Quantum Max Cut on a graph with 7 vertices and 11 edges

On 7 qubits, hᵢⱼ = (1 − SWAPᵢⱼ)/2 projects on a singlet. Bound the top eigenvalue λ of Σ hᵢⱼ over the 11 edges 1–2, 1–5, 2–3, 2–5, 3–4, 3–5, 3–6, 4–5, 4–7, 5–6, 6–7.

Bounds are rounded outwards (lower ones down, upper ones up). Percentages come from the printed bounds, and the share of λ that the matching achieves is rounded down.

Any state's score bounds λ from below. A maximum cut, {1,3,5,7} | {2,4,6}, misses 1–5, 3–5, and scores 9/2 as a product state. Singlets on the matching 1–5, 3–6, 4–7 leave 1/4 on the other edges, and score 3 + 8/4 = 5.

From above, a star of d edges has Σh ≤ (d+1)/2, so the positive parts of 2⟨h⟩ − 1 form a fractional matching. Its dual, yᵢ + yⱼ ≥ 1 with y = 1/2 on every vertex, gives λ ≤ (11 + 3.5)/2 = 7.25.

Squares of Hermitian operators are nonnegative, and expand by h² = h and {hᵢⱼ, hᵢₖ} = (hᵢⱼ + hᵢₖ − hⱼₖ)/2. Images are under (4 6).
  (3 − 2(h₁₂ + h₂₃) − h₂₅)² = 9 − 5(h₁₂ + h₂₃) − 3h₂₅ − 2h₁₃ − (h₁₅ + h₃₅), weight 22
  (5 − 3h₂₃ − 2(h₃₄ + h₃₅ + h₃₆))² = 25 − 12h₂₃ − 9(h₃₄ + h₃₅ + h₃₆) − 3(h₂₄ + h₂₅ + h₂₆) − 2(h₄₅ + h₄₆ + h₅₆), weight 17
  (7 − 3h₃₄ − 4(h₄₅ + h₄₇))² = 49 − 21h₃₄ − 26(h₄₅ + h₄₇) − 6(h₃₅ + h₃₇) − 8h₅₇, weight 7, 2 images
  (4 − 2(h₁₅ + h₄₅ + h₅₆) − h₃₅)² = 16 − 7(h₁₅ + h₄₅ + h₅₆) − 4h₃₅ − (h₁₃ + h₃₄ + h₃₆) − 2(h₁₄ + h₁₆ + h₄₆), weight 14
  (3 − 2(h₄₇ + h₆₇))² = 9 − 6(h₄₇ + h₆₇) − 2h₄₆, weight 22
  (3 − 2(h₁₂ + h₁₅ + h₂₅))² = 9 − 6(h₁₂ + h₁₅ + h₂₅), weight 33
The weighted sum is ≥ 0, with constant 22×9 + 17×25 + 2×7×49 + 14×16 + 22×9 + 33×9 = 2028. Dropping non-edges, each coefficient of −h should reach 314:
  1–2: 22×5 + 33×6 = 308, short by 6
  1–5: 22×1 + 14×7 + 33×6 = 318
  2–3: 22×5 + 17×12 = 314
  2–5: 22×3 + 17×3 + 33×6 = 315
  3–4, 3–6: 17×9 + 7×21 + 14×1 = 314
  3–5: 22×1 + 17×9 + 2×7×6 + 14×4 = 315
  4–5, 5–6: 17×2 + 7×26 + 14×7 = 314
  4–7, 6–7: 7×26 + 22×6 = 314
Since h ≤ 1, λ ≤ (2028 + 6)/314 < 6.4778.

Diagonalization certifies 6.03790 ≤ λ ≤ 6.03791. Measured from the lower end, the stars are 20% off and these squares 7.3%. At level k of a hierarchy, a semidefinite program finds the best sum of squares of degree-k polynomials in Paulis or swaps:
  Pauli level 1 (16 moments): λ ≤ 8.3569, 38% off
  swap level 1 (81 moments): λ ≤ 6.1573, 2.0% off
  Pauli level 2 (81 moments): λ ≤ 6.0948, 0.94% off
  swap level 2 (141 moments, 0.6 s): λ ≤ 6.03791, <0.001% off

Uncertified ⟨h⟩ at swap level 1 (in brackets, the top eigenstate), for one edge of each symmetry class: 0.56 (0.41) on 1–2, 0.50 (0.40) on 1–5, 0.76 (0.78) on 2–3, 0.39 (0.55) on 2–5, 0.54 (0.53) on 3–4, 0.17 (0.09) on 3–5, 0.62 (0.65) on 4–5, 0.73 (0.72) on 4–7. The relaxation puts 7.676 on the 21 pairs within {1…7}, where a total spin ≥ 1/2 allows (7 − 1)(7 + 3)/8 = 7.5. That constraint alone gives 6.0874, closing 59% of the gap.

Total spin 7/2 scores 0. For each lower total spin S, the top eigenvalue, and its bound from swap level 1 with ⟨hS²⟩ = S(S+1)⟨h⟩ imposed:
  S = 5/2, irrep [6,1], dimension 7 − 1 = 6: x/2 ≈ 3.089, where x³ − 11x² + 34x − 26 = 0; bound 3.089
  S = 3/2, irrep [5,2], dimension 21 − 7 = 14: 4.977; bound 5.020
  S = 1/2, irrep [4,3], dimension 35 − 21 = 14: 6.038; bound 6.069
Only S = 1/2 has a bound reaching λ.

By the printed squares alone, the matching achieves 5/6.4778 ≥ 77.1% of λ.